Moment hierarchy for the transverse-field Ising ferromagnet on the stacked Union Jack lattice, J = (−1, −1, −1, −1), h = 6

Spins 1/2 with Pauli matrices X, Y, Z sit on the infinite stacked Union Jack lattice (identical layers directly above each other). Its 3D cell has two sites (A, B), and A(1,0,0) is A shifted by (1,0,0) cells. Each cell's eight bonds form four symmetry classes:
class 1, J₁ = −1: A–A(1,0,0), A–A(0,1,0) (in a layer, making sheets)
class 2, J₂ = −1: A–B, A–B(1,0,0), A–B(0,−1,0), A–B(1,−1,0) (in a layer, making sheets)
class 3, J₃ = −1: A–A(0,0,1) (between layers, making chains)
class 4, J₄ = −1: B–B(0,0,1) (between layers, making chains)
H = Σ J ZᵢZⱼ − h Σ Xᵢ counts each bond once, with h = 6. Bound the ground-state energy per site, e.

Bounds and proved ranges are rounded outwards (lower ends down, upper ends up), and a tiny safety margin can shift even round values. Gaps and percentages come from the printed numbers.

Let z₁, z₂, z₃, z₄ be the means of ⟨ZZ⟩ over each class and x(A), x(B) those of ⟨X⟩ over each letter's sites. Then e = −z₁ − 2z₂ − 0.5 z₃ − 0.5 z₄ − 3x(A) − 3x(B). Squares give a first bound. Products are symmetrized, so that anticommuting strings cancel, and a string outside H is bounded by ±1.
Call A site 0 and A(1,0,0), A(−1,0,0), A(0,1,0), A(0,−1,0), B, B(1,0,0), B(0,−1,0), B(1,−1,0), A(0,0,1), A(0,0,−1) sites 1 to 10, with T₁ = Z₀Z₁+Z₀Z₂+Z₀Z₃+Z₀Z₄, T₂ = Z₀Z₅+Z₀Z₆+Z₀Z₇+Z₀Z₈, T₃ = Z₀Z₉+Z₀Z₁₀ and T₄ = X₀. For V = −1.22 + 0.1 T₁ + 0.04 T₂ + 0.08 T₃ + T₄,
  0 ≤ V² = 1.4884 − 0.244 T₁ − 0.0976 T₂ − 0.1952 T₃ − 2.44 T₄ + 0.01 T₁² + 0.008 T₁T₂ + 0.016 T₁T₃ + 0.2 T₁T₄ + 0.0016 T₂² + 0.0064 T₂T₃ + 0.08 T₂T₄ + 0.0064 T₃² + 0.16 T₃T₄ + T₄².
On average T₁ = 4z₁, T₂ = 4z₂, T₃ = 2z₃, T₄ = x(A), T₁² ≤ 16, T₁T₂ ≤ 8 + 8z₂, T₁T₃ ≤ 8, T₁T₄ = 0, T₂² ≤ 16, T₂T₃ ≤ 8, T₂T₄ = 0, T₃² ≤ 4, T₃T₄ = 0 and T₄² = 1, so −0.976 z₁ − 0.3264 z₂ − 0.3904 z₃ − 2.44 x(A) ≥ −2.9428.
Call B site 0 and A, A(−1,0,0), A(0,1,0), A(−1,1,0), B(0,0,1), B(0,0,−1) sites 1 to 6, with T₁ = Z₀Z₁+Z₀Z₂+Z₀Z₃+Z₀Z₄, T₂ = Z₀Z₅+Z₀Z₆ and T₃ = X₀. For V = −1.2 + 0.14 T₁ + 0.08 T₂ + T₃,
  0 ≤ V² = 1.44 − 0.336 T₁ − 0.192 T₂ − 2.4 T₃ + 0.0196 T₁² + 0.0224 T₁T₂ + 0.28 T₁T₃ + 0.0064 T₂² + 0.16 T₂T₃ + T₃².
On average T₁ = 4z₂, T₂ = 2z₄, T₃ = x(B), T₁² ≤ 8 + 8z₁, T₁T₂ ≤ 8, T₁T₃ = 0, T₂² ≤ 4, T₂T₃ = 0 and T₃² = 1, so 0.1568 z₁ − 1.344 z₂ − 0.384 z₄ − 2.4 x(B) ≥ −2.8016.
Multiplying by 1.216 and 1.193 and adding gives e ≥ −6.92076 + R, with the remainder R = −0.00025 z₁ + 0.0003 z₂ − 0.02528 z₃ − 0.04189 z₄ − 0.03296 x(A) − 0.1368 x(B) (rounded away from zero). Since z₁ ≤ 1, z₂ ≥ −1, z₃ ≤ 1, z₄ ≤ 1, x(A) ≤ 1 and x(B) ≤ 1, R ≥ −0.23748. So e ≥ −7.1583.

Any state bounds e from above. These repeat a unit along the given cell vectors, perhaps with commuting or disjoint gates on top, so that interval arithmetic can evaluate them on the infinite lattice.
optimized unit | repeated by | e ≤
two unentangled spins | (1,0,0) (0,1,0) (0,0,1) | −6.3104
two spins with 8 commuting gates exp(−iθSᶻSᶻ), one a bond, in local axes | (1,0,0) (0,1,0) (0,0,1) | −6.3519
one 16-site cluster | (1,1,0) (1,−1,2) (1,−1,−2) | −6.3324
one 16-site cluster joined by three 4-site and two 2-site gates | (2,0,0) (0,2,0) (0,0,2) | −6.3451

The matrix ⟨P†Q⟩ over any list of operators is positive semidefinite in every state. A ground state averaged over symmetries keeps its energy, so entries can be equated under translations and 16 point operations, and many vanish or coincide by spin symmetries and time reversal. Optimizing over the remaining entries, or moments, is a semidefinite program, whose dual certificate is verified in interval arithmetic. Lists are centred on A and B, with 1 included, and reach is the sum of an operator's sites' distances from the centre, in bonds. For example, with A, A(1,0,0), B, A(0,0,1) as sites 0 to 3, the matrix's real part includes
P \ Q | Z₀ | Z₁ | Z₂ | Z₃ | iY₀
Z₀ | 1 | z₁ | z₂ | z₃ | x(A)
Z₁ | z₁ | 1 | ⟨Z₁Z₂⟩ | ⟨Z₁Z₃⟩ | 0
Z₂ | z₂ | ⟨Z₁Z₂⟩ | 1 | ⟨Z₂Z₃⟩ | 0
Z₃ | z₃ | ⟨Z₁Z₃⟩ | ⟨Z₂Z₃⟩ | 1 | 0
iY₀ | x(A) | 0 | 0 | 0 | 1

rung | operators added (how many at each centre) | moments | e ≥ | relative gap to −6.3519 | seconds
1 | X, Y, Z to reach 1 (33+21); H's own bond strings to reach 1 (10+6) | 58 | −6.5041 | 2.4% | <0.1
2 | X, Y, Z to reach 2 (135+99); H's own bond strings to reach 4 (108+76) | 518 | −6.4130 | 0.96% | 0.6
3 | other Pauli strings on bonds to reach 2 (144+80) | 1306 | −6.3832 | 0.49% | 2
4 | X, Y, Z to reach 3 (357+297); H's own bond strings to reach 5 (262+202) | 2904 | −6.3717 | 0.31% | 29

Starting from rung 3's −6.3832, each group of operators is either dropped or extended by one shell, and the extensions' gains were used to choose rung 4:
operators | e ≥ if dropped | next reach (how many) | moments | e ≥ if extended
X, Y, Z | −6.4591 | 3 (357+297) | 2104 | −6.3719
H's own bond strings | −6.3833 | 5 (262+202) | 2070 | −6.3829
other Pauli strings on bonds | −6.4130 | not run | – | –
Dropping X, Y, Z costs most, 0.0759 or 242% of that rung's gap. Of the extensions that were run, that of X, Y, Z gains most, 0.0113 or 36% of that rung's gap.

Rung 4 raises the −7.1583 worked out above to −6.3717, with a separate certificate that isn't printed. So −6.3717 ≤ e ≤ −6.3519, which is 0.0415 to 0.0613 below the unentangled state's −6.3104. Quantum Monte Carlo on 1280 sites at temperature 1/10 gives an uncertified −6.3577 ± 0.0013. Minimizing and maximizing a mean under rung 3 and e ≤ −6.3519 bounds it too.
symmetry-averaged mean | rung 4, uncertified | best trial state | proved range
z₁ | 0.506 | 0.517 | 0.327 to 0.652
z₂ | 0.394 | 0.399 | 0.257 to 0.517
z₃ | 0.503 | 0.514 | not run
z₄ | 0.315 | 0.316 | not run
x(A) | 0.710 | 0.698 | not run
x(B) | 0.846 | 0.842 | 0.755 to 0.924
ZZ on A–B(0,0,1) (2 steps) | 0.366 | not run | 0.214 to 0.501
ZZ on A–A(1,0,1) (2 steps) | 0.484 | not run | 0.290 to 0.644
ZZ on A–A(1,1,1) (3 steps) | 0.481 | not run | 0.281 to 0.650
ZZ on A–B(0,0,2) (3 steps) | 0.358 | not run | not run
ZZ on A–A(1,1,2) (4 steps) | 0.482 | not run | not run

At other values of h, rung 3 and a state with commuting gates, its repeating unit and angles chosen afresh for each row, give these bounds, beside some of the rung's uncertified means:
h | e ≥ | e ≤ | relative gap | x(A) | x(B) | ZZ on A–B(0,0,1)
0 | −4.0001 | −3.9999 | 0.0050% | 0.00 | 0.00 | 1.00
2 | −4.2669 | −4.2660 | 0.021% | 0.21 | 0.33 | 0.92
4 | −5.0667 | −5.0568 | 0.20% | 0.44 | 0.62 | 0.70
8 | −8.1597 | −8.1347 | 0.31% | 0.95 | 0.97 | 0.06
10 | −10.1146 | −10.1065 | 0.080% | 0.98 | 0.99 | 0.02
14 | −14.0771 | −14.0749 | 0.016% | 0.99 | 1.00 | 0.01